Two-dimensional H in an anisotropic trap, odd in x: a moment bootstrap for the energy, and which identities to add

An electron moves in the xz plane at distance r from a charge 1 fixed at the origin, and at distance ρ from the z axis. A harmonic trap centred on the origin has frequency 4 along z and 1 across. E is the lowest level that is odd in x. In atomic units
  H = −∇²/2 + V, with V = −1/r + ρ²/2 + 8z².
A large variational calculation gives E ≈ 2.39344 (computed). The task is to prove a lower bound without a basis set.

The configurations are 0 ≤ ρ ≤ r, and V = −1/r + 8r² − 15ρ²/2. The lowest state is unique and has no nodes beyond those that its symmetry forces, so it is χ times a function of r and ρ², where χ = x. As ∇²χ = 0, ∇²(χf) = χΔf, where Δf = ∇²f + 2∇χ·∇f/χ. Then, off the axis,
  |∇r|² = 1, |∇ρ|² = 1, ∇r·∇ρ = ρ/r, Δr = 3/r, Δρ = 2/ρ.

Let ψ be the lowest state, ⟨X⟩ the mean of X with weight |ψ|², and g = ∇ ln(ψ/χ). For any function f, ⟨f(H − E)⟩ = 0, which after integrating by parts reads
  ⟨f|g|²/2 + f(V − E) − Δf/4⟩ = 0.
For any vector field Y, integrating by parts gives
  ⟨Y·g + div Y/2⟩ = 0,
where div includes the weight |χ|², so that div(h∇v) = ∇h·∇v + hΔv. Here Y and ∇f must stay bounded near the charges, have no jumps, and grow at most like a power, so that no boundary term is left. The bootstrap keeps a few of these identities, forgets that they come from a wave function, and allows any probability distribution of the configuration and of g that satisfies them. The bound is the lowest energy of any allowed distribution. An identity that this distribution already satisfies can't improve it alone. One that it violates may not either, if other distributions tie with it. To prove a bound, add the identities with multipliers, so that f and Y become sums, and κ multiplies the virial theorem, ⟨|g|²/2 − V′/2⟩ = 0, where V′ is the derivative of V with respect to a dilation, which multiplies each term by its degree in length. Completing the square in g gives
  ⟨f(V − E) − κV′/2 − Δf/4 + div Y/2 − |Y|²/(2(f + κ))⟩ ≤ 0, provided that f ≥ 0 and f + κ ≥ 0.
So if the function in these brackets is nowhere negative with E₀ in place of E, then (E − E₀)⟨f⟩ ≥ 0, and E ≥ E₀. “Proved” means that this was verified rigorously for all configurations by Bernstein subdivision. Proved bounds are rounded down, and the gaps and their percentages come from the bounds and E as printed. Limits are for ε → 0⁺, and a vanishing probability can still add to a mean that is large there. The distributions are rounded, so they meet even the kept identities only to within about 3% of their terms.

Each round scans a list of 17 simple identities for single additions, taking each f with its matching Y. It also looks for groups, by adding all the identities up to some degree and, if they gain, dropping the least useful in turn. It sets aside additions that gain too little, are numerically doubtful, or would bring more than 6 new identities or 17 in all. Of the rest it keeps the one with the largest estimate of ln(old gap/new gap)/(n + 1), even if another has a better bound. Here n is the number of identities added, and the gap is to the computed E. Any other additions shown are picked afterwards, and only if their bounds are worse and don't nearly tie. The tests on the distributions also come afterwards, and play no part in the choice.

Start with (1) and (2):
  (1) f = 1: ⟨|g|²⟩/2 − ⟨1/r⟩ + 8⟨r²⟩ − 15⟨ρ²⟩/2 − E = 0.
  (2) Y = ∇r: ⟨∇r·g⟩ + 3⟨1/r⟩/2 = 0.
With f = 1 and Y = 1.4∇r, E ≥ 0.61 is proved, which leaves a gap of 1.8 to the computed E.
The allowed distribution with the lowest energy is about this one (computed), which no wave function has:
  probability 1 at r = 1.05, ρ = 1.05 (perpendicular to the axis), with g = −1.4∇r

Round 1. Some of the candidate identities, tested on this distribution with E = 0.61:
  (3) Y = ρ∇ρ: ⟨ρ∇ρ·g⟩ + 3/2 = 0.
    Here the left side is −1.47 + 1.50 ≈ 0.03.
  (4) The virial theorem, from ⟨[H, G]⟩ = 0 for the generator G of dilations: ⟨|g|²⟩/2 − ⟨1/r⟩/2 − 8⟨r²⟩ + 15⟨ρ²⟩/2 = 0.
    Here the left side is 0.98 − 0.48 − 8.82 + 8.27 ≈ −0.05.
  (5) Y = r∇r: ⟨r∇r·g⟩ + 2 = 0.
    Here the left side is −1.47 + 2.00 ≈ 0.53.
Adding identities to those kept so far would give (computed):
  (3): no gain (meaning under about 1% of what is left to gain)
  (4): no gain
  (3) and (5): E ≥ 2.20
  (5): E ≥ 0.99
Keep (3) and (5). With f = 1 and Y = (0.707 + 3.3r)∇r − 2.5ρ∇ρ, E ≥ 2.193 is proved, which leaves a gap of 0.20.
The allowed distribution with the lowest energy is about this one (computed), which no wave function has:
  probability 0.52 at r = 1.52, ρ = 1.52 (perpendicular to the axis), with g = −5.72∇r + 3.8∇ρ
  probability 0.48 at r = 0.467, ρ = 0.004 (at 0° to the axis), with g = −2.25∇r + 0.01∇ρ

Round 2. Some of the candidate identities, tested on this distribution with E = 2.193:
  (4) as above.
    Here the left side is 2.2 − 0.7 − 10.4 + 9.0 ≈ 0.1.
  (6) Y = rρ∇ρ: ⟨rρ∇ρ·g⟩ + 3⟨r⟩/2 + ⟨ρ²/r⟩/2 = 0.
    Here the left side is −2.31 + 1.52 + 0.40 ≈ −0.39.
  (7) f = r²: ⟨r²|g|²⟩/2 − 2 − ⟨r⟩ + 8⟨r⁴⟩ − 15⟨r²ρ²⟩/2 − E⟨r²⟩ = 0.
    Here the left side is 2.5 − 2.0 − 1.0 + 22.4 − 20.8 − 2.9 ≈ −1.8.
  (8) Y = r²∇r: ⟨r²∇r·g⟩ + 5⟨r⟩/2 = 0.
    Here the left side is −2.54 + 2.54 ≈ 0.00.
  (9) f = r: ⟨r|g|²⟩/2 − 3⟨1/r⟩/4 − 1 + 8⟨r³⟩ − 15⟨rρ²⟩/2 − E⟨r⟩ = 0.
    Here the left side is 2.0 − 1.0 − 1.0 + 15.0 − 13.7 − 2.2 ≈ −0.9.
Adding identities to those kept so far would give (computed):
  (4): no gain
  (6), (7) and (8): E ≥ 2.366
  (9): no gain
Keep (6), (7) and (8). Leaving one of them out would give, for example (computed):
  (7) and (8) alone: no gain
  (6) and (7) alone: E ≥ 2.217
With f = 1 + 0.086r² and Y = (0.768 + 2.648r + 1.2r²)∇r + (−2.008ρ − 0.91rρ)∇ρ, E ≥ 2.365 is proved, which leaves a gap of 0.028.
The allowed distribution with the lowest energy is about this one (computed), which no wave function has:
  probability 0.389 at r = 1.45, ρ = 1.45 (perpendicular to the axis), with g = −6.04∇r + 4.09∇ρ
  probability 0.37 at r = 0.74, ρ = 0.74 (perpendicular to the axis), with g = −3.23∇r + 1.89∇ρ
  probability 0.19 at r = 0.41, ρ = 0 (along the axis), with g = −2.03∇r
  probability 0.051 at r = 1.46, ρ = 0.72 (at 30° to the axis), with g = −6.08∇r + 2.03∇ρ

Round 3. Some of the candidate identities, tested on this distribution with E = 2.365:
  (4) as above.
    Here the left side is 2.20 − 0.63 − 9.29 + 7.85 ≈ 0.13.
  (9) as above.
    Here the left side is 2.6 − 0.9 − 1.0 + 12.1 − 10.3 − 2.3 ≈ 0.2.
  (10) Y = r²ρ∇ρ: ⟨r²ρ∇ρ·g⟩ + 3⟨r²⟩/2 + ⟨ρ²⟩ = 0.
    Here the left side is −2.59 + 1.74 + 1.05 ≈ 0.20.
  (11) Y = rρ²∇r: ⟨rρ²∇r·g⟩ + 3⟨ρ²⟩ = 0.
    Here the left side is −2.71 + 3.14 ≈ 0.43.
Adding identities to those kept so far would give (computed):
  (4): E ≥ 2.3682
  (9): no gain
  (10): E ≥ 2.3751
  (11): E ≥ 2.3720
Keep (10). With f = 1 + 0.086r² and Y = (0.6966 + 2.829r + 1.1r²)∇r + (−1.982ρ − 1.02rρ + 0.07r²ρ)∇ρ, E ≥ 2.3746 is proved, which leaves a gap of 0.019.
The allowed distribution with the lowest energy is about this one (computed), which no wave function has:
  probability 0.684 at r = 0.98, ρ = 0.98 (perpendicular to the axis), with g = −4.18∇r + 2.64∇ρ
  probability 0.16 at r = 0.35, ρ = 0 (along the axis), with g = −1.8∇r
  probability 0.1 at r = 1.95, ρ = 1.95 (perpendicular to the axis), with g = −7.83∇r + 5.44∇ρ
  probability 0.056 at r = 1.313, ρ = 0.053 (at 2° to the axis), with g = −5.49∇r + 0.15∇ρ

Round 4. Some of the candidate identities, tested on this distribution with E = 2.3746:
  (9) as above.
    Here the left side is 2.5 − 0.9 − 1.0 + 12.2 − 10.4 − 2.4 ≈ 0.0.
  (4) as above.
    Here the left side is 2.20 − 0.62 − 9.23 + 7.78 ≈ 0.13.
Adding identities to those kept so far would give (computed):
  (4) and (9): E ≥ 2.3811
  (4): E ≥ 2.3775
  (9): no gain
Keep (4) and (9). With f = 1 + 0.4r + 0.063r², Y = (0.9464 + 3.002r + 2.45r²)∇r + (−1.914ρ − 2.07rρ + 0.063r²ρ)∇ρ and κ = 0.14, E ≥ 2.3807 is proved, which leaves a gap of 0.013.

Round 5. Some of the candidate identities:
  (12) Y = r³∇r: ⟨r³∇r·g⟩ + 3⟨r²⟩ = 0.
  (13) f = ρ²: ⟨ρ²|g|²⟩/2 − 3/2 − ⟨ρ²/r⟩ + 8⟨r²ρ²⟩ − 15⟨ρ⁴⟩/2 − E⟨ρ²⟩ = 0.
  (14) Y = ρ²∇r: ⟨ρ²∇r·g⟩ + 5⟨ρ²/r⟩/2 = 0.
Adding identities to those kept so far would give (computed):
  (12): no gain
  (11): no gain
  (13) and (14): E ≥ 2.3838
Keep (13) and (14). Leaving one of them out would give, for example (computed):
  (14) alone: no gain
  (13) alone: no gain
With f = 1 + 0.3r + 0.0832r² − 0.04ρ², Y = (0.8628 + 3.177r + 2.05r² − 0.25ρ²)∇r + (−2.191ρ − 1.498rρ + 0.043r²ρ)∇ρ and κ = 0.1, E ≥ 2.3835 is proved, which leaves a gap of 0.0099.
One more round was tried, but did not end in a better proved bound.

With 12 identities, the gap is 0.56% of the first one.